Random pinning in a harmonic plane of coupled ladders: the zero-point energy

Atoms of mass 1 on the infinite plane of coupled ladders (a square lattice whose horizontal bonds are, column by column, rungs and links) have one displacement x each. A site has 2 leg bonds, 1 rung bond and 1 link bond. A bond costs ½K(x_i − x_j)², with K = 4 (leg), 8 (rung) and 1 (link), and each site has a tether 4x². Independently, with probability 1/2, each tether has its stiffness multiplied by 4.
Bound the quantum ground-state energy per atom, e, with ħ = 1.

Bounds and ranges, including those in percent, are rounded outwards (lower ends down, upper ends up). Gaps and other percentages come from the printed bounds.

Let ξ = 1 or 4 be the factor on a tether's stiffness, so that ξ_k = ⟨ξᵏ⟩ = 5/2, 17/2, 65/2, 257/2. With D the force-constant matrix in mass-weighted coordinates, e = ½ tr √D per atom. This is 2.445803 to 2.445804 if every ξ = 1, and 3.481867 to 3.481868 if every ξ = 4. It is jointly concave in the ξ's and, as a trace norm, jointly convex in their square roots. By Jensen's inequality, the uniform crystal with ξ = 5/2 gives e ≤ 3.0132, and that with ξ = 9/4 = ⟨√ξ⟩² gives e ≥ 2.9271. Raising one ξ lowers D^(−1/2), and with it the slope of e in any other, so e is also concave in the probability. Two pure domains thus give e ≥ 1/2 × 2.445803 + 1/2 × 3.481867 ≥ 2.9638.

At most μ₀ = 1 mode per atom can have ω > 0. The moments μ_k = tr Dᵏ per atom are sums over closed walks on the atoms. Staying has the weight (17 + 8ξ)/m, and stepping along a bond −K/m. Using one tether j times brings a factor ξ_j:
μ₁ = 17 + 8ξ₁ = 37
μ₂ = 386 + 272ξ₁ + 64ξ₂ = 1610
μ₃ = 9860 + 9264ξ₁ + 3264ξ₂ + 512ξ₃ = 77404
μ₄ = 270088 + 315520ξ₁ + 135808ξ₂ + 12416ξ₁² + 34816ξ₃ + 4096ξ₄ = 3948712

Now 2e sums ω over the modes, and μ_k sums ω²ᵏ. By Hölder's inequality, e ≤ ½√(μ₀μ₁) ≤ 3.0414 and e ≥ ½√(μ₁³/μ₂) ≥ 2.8045. Polynomials that are nonnegative for ω ≥ 0 and have no odd power beyond ω, summed over the modes, do better:
(ω − 5)²(ω − 7)²(ω² + 24ω + 179) = ω⁶ − 183ω⁴ + 19371ω² − 120960ω + 219275 ≥ 0, so 241920e ≤ 219275μ₀ + 19371μ₁ − 183μ₂ + μ₃, or e ≤ 2.9712.
ω(ω − 5)²(ω − 7)²(179ω³ + 4296ω² + 37081ω + 120960) = 179ω⁸ − 27717ω⁶ + 1642929ω⁴ − 56182175ω² + 148176000ω ≥ 0, so 296352000e ≥ 56182175μ₁ − 1642929μ₂ + 27717μ₃ − 179μ₄, or e ≥ 2.9431.

Such polynomials with n double roots need the moments up to μ_2n, and the best roots are Gauss nodes. The moments are exact, from an expansion in the fluctuations of ξ with the listed number of terms.
n | μ_2n/μ_(2n−1) | terms | e ≥ | e ≤ | gap/upper bound | seconds from n − 1 to n
2 | 51.0 | 22 | 2.9485 | 2.9704 | 0.74% | 0.002
3 | 54.2 | 70 | 2.9640 | 2.9674 | 0.11% | 0.002
4 | 56.0 | 210 | 2.96651 | 2.96700 | 0.017% | 0.004
5 | 57.1 | 610 | 2.966888 | 2.966965 | 0.0026% | 0.004
6 | 58.0 | 1732 | 2.966947 | 2.966961 | 0.00047% | 0.01
7 | 58.6 | 4838 | 2.966957 | 2.966960 | 0.00010% | 0.03
In all, 2.966957 ≤ e ≤ 2.966960.

The random mixture lies 0.105% to 0.106% above two pure domains. At other probabilities, with n = 12:
probability | μ₁ | μ₂ | e ≥ | e ≤ | excess over domains
0.1 | 27.4 | 899.6 | 2.550587 | 2.550588 | 0.046% to 0.047%
0.25 | 31 | 1166 | 2.707229 | 2.707230 | 0.089% to 0.090%
0.75 | 43 | 2054 | 3.225134 | 3.225135 | 0.070% to 0.071%
0.9 | 46.6 | 2320.4 | 3.379340 | 3.379341 | 0.031% to 0.032%